Bound states of a waveguide link with two leads

· · ↑ · · · ·
· · A B · C ·
· D E F G H I
· J K · L · ·
· M N · · · ·
O P Q · · · ·
· · ↓ · · · ·

The lettered columns are 3, 2, 2, 2, 2, 2 and 2 wide, and the rows, from the top, 2, 2, 3, 2 and 2 high. Each arrow continues its row or column to infinity. With hard walls, bound the eigenvalues λₙ of −∇² below the continuum.

Bounds are rounded outwards (lower ones down, upper ones up). Gaps and binding energies come from the printed numbers.

The leads are 2 wide, so the continuum's edge is π²/4 = 2.467401. Hersch's method gives each shared border its own number p, and adds p∫ψ² over that border to the energy on one side and −p∫ψ² on the other, which changes nothing in total. Each piece then separates into intervals with these Robin coefficients at their ends (∞ at walls), and λ₁ is at least the lowest piece's level. The table gives each interval's two coefficients and its ground state, with rounded constants and coordinates measured within the piece, and adds up the exact levels, each rounded down.

piece | x ends: ground state | y ends: ground state | level ≥
A | (∞, 0.21): sin(0.900x) | (−0.5, 1.35): sinh(0.402(2−y) + 0.31) | 0.810 − 0.162 = 0.648
B | (−0.21, ∞): sin(0.623(2−x)) | (−0.31, ∞): sin(0.514(2−y)) | 0.387 + 0.264 = 0.651
C | (∞, ∞): sin(πx/2) | (−1.36, ∞): sinh(1.35(2−y)) | 2.467 − 1.817 = 0.650
D | (∞, −0.39): sin(0.397x) | (−0.12, ∞): sin(0.701(2−y)) | 0.157 + 0.490 = 0.647
E | (0.39, 0.53): cos(0.628x − 0.56) | (0.12, 0.5): cos(0.506y − 0.23) | 0.394 + 0.256 = 0.650
F | (−0.53, 0.89): sinh(0.488(2−x) + 0.62) | (∞, 0.31): sin(0.944y) | −0.238 + 0.891 = 0.653
G | (−0.89, 0.91): sinh(0.889(2−x) + 2.2) | (1.34, ∞): sin(1.20(2−y)) | −0.792 + 1.451 = 0.659
H | (−0.91, 1.36): sinh(0.900(2−x) + 0.80) | (∞, 1.36): sin(1.21y) | −0.810 + 1.458 = 0.648
I | (−1.36, ∞): sinh(1.35(2−x)) | (∞, ∞): sin(πy/2) | −1.817 + 2.467 = 0.650
J | (∞, −0.05): sin(0.752x) | (0.16, 0.12): cos(0.295y − 0.50) | 0.565 + 0.086 = 0.651
K | (0.05, ∞): sin(0.816(2−x)) | (0.11, −0.12): cosh(0.129y + 1.3) | 0.665 − 0.017 = 0.648
L | (∞, ∞): sin(πx/2) | (∞, −1.34): sinh(1.34y) | 2.467 − 1.794 = 0.673
M | (∞, 0.04): sin(0.810x) | (0.23, −0.16): sinh(0.0415y + 0.18) | 0.656 − 0.002 = 0.654
N | (−0.04, ∞): sin(0.759(2−x)) | (0.38, −0.11): cos(0.281y − 0.93) | 0.576 + 0.078 = 0.654
O | (∞, −1.34): sinh(1.34x) | (∞, ∞): sin(πy/2) | −1.794 + 2.467 = 0.673
P | (1.34, −0.06): sin(0.539x + 0.38) | (∞, −0.23): sin(0.603y) | 0.290 + 0.363 = 0.653
Q | (0.06, ∞): sin(0.822(2−x)) | (1.35, −0.38): sinh(0.131y + 0.097) | 0.675 − 0.018 = 0.657

The leads at A and Q, with p = −1.35, have π²/4 − 1.35² ≥ 0.644. So λ₁ ≥ 0.644.

Cutting off a lead 1.5 widths down with a Robin wall of coefficient κ leaves a tail that costs at least its threshold minus κ². So λₙ is at least the smaller of that and the cut region's n-th level, which finite elements bound by Lehmann–Goerisch. The same functions, with tails that decay at the rate κ, give upper bounds. Binding is the edge minus the upper bound.

n | κ | lower | upper | binding/edge | gap/binding
1 | 1.33 | 0.697982 | 0.697987 | 71.7% | 0.00028%
2 | 1.247 | 0.911319 | 0.911330 | 63.1% | 0.00071%
3 | 1.136 | 1.17513 | 1.17514 | 52.4% | 0.00077%
4 | 0.9162 | 1.62769 | 1.62773 | 34.0% | 0.0048%
5 | 0.8045 | 1.81984 | 1.81990 | 26.2% | 0.0093%
6 | 0.4784 | 2.23841 | 2.23847 | 9.28% | 0.026%
7 | 0.4095 | 2.29959 | 2.29963 | 6.80% | 0.024%
8 | 0.274 | 2.39226 | 2.39228 | 3.04% | 0.027%

Neumann cuts at the arrows' tails leave level 9 at or above 2.498, so exactly eight levels lie below the edge. The maps give the trial probabilities in percent (uncertified), with the sign of ψ, or ± where both signs matter.

n = 1, with under 1% in the leads:
 ·  ·  2  1  · <1  ·
 ·  5 10  2 <1 <1 <1
 · 24 25  · <1  ·  ·
 · 13 12  ·  ·  ·  ·
<1  3  3  ·  ·  ·  ·

n = 2, with under 1% in the leads:
  ·   · +10  +7   ·  <1   ·
  ·  +4 +23 +10  <1  <1  <1
  ·  ±4  ±5   ·  <1   ·   ·
  · −12 −12   ·   ·   ·   ·
 <1  −7  −6   ·   ·   ·   ·

n = 3, with 1% in the leads:
  ·   · −11 −11   ·  <1   ·
  ·  +3  ±7 −12  −1  <1  <1
  · +15 +12   ·  <1   ·   ·
  ·  −5  −5   ·   ·   ·   ·
 <1  −9  −8   ·   ·   ·   ·

n = 4, with 1% in the leads:
  ·   ·  −3  −5   ·  <1   ·
  · +11 +10  −5  −2  −1  <1
  · ±13 ±13   ·  <1   ·   ·
  ·  ±6  ±5   ·   ·   ·   ·
 +1 +12 +12   ·   ·   ·   ·

n = 5, with under 1% in the leads:
  ·   ·  −4  −1   ·  +5   ·
  ·  <1  ±1  +4 +38 +34  +3
  ·  ±1  ±1   ·  +8   ·   ·
  ·  <1  <1   ·   ·   ·   ·
 <1  <1  <1   ·   ·   ·   ·

n = 6, with 5% in the leads:
  ·   · +12  ±2   ·  +7   ·
  ·  +1  +3 −18 −11 +26  +6
  ·  ±1  −1   ·  −3   ·   ·
  ·  +1  +1   ·   ·   ·   ·
 <1  −1  −1   ·   ·   ·   ·

n = 7, with 12% in the leads:
  ·   · −11  −6   ·  <1   ·
  ·  +3 +15  +2  <1  <1  <1
  · −13  ±6   ·  <1   ·   ·
  ·  +6 +10   ·   ·   ·   ·
 −1  −6  −9   ·   ·   ·   ·

n = 8, with 16% in the leads:
  ·   ·  <1  <1   ·  <1   ·
  ·  +1  −1  <1  <1  <1  <1
  ·  +4  −6   ·  <1   ·   ·
  · +13 −10   ·   ·   ·   ·
+10 +20 −19   ·   ·   ·   ·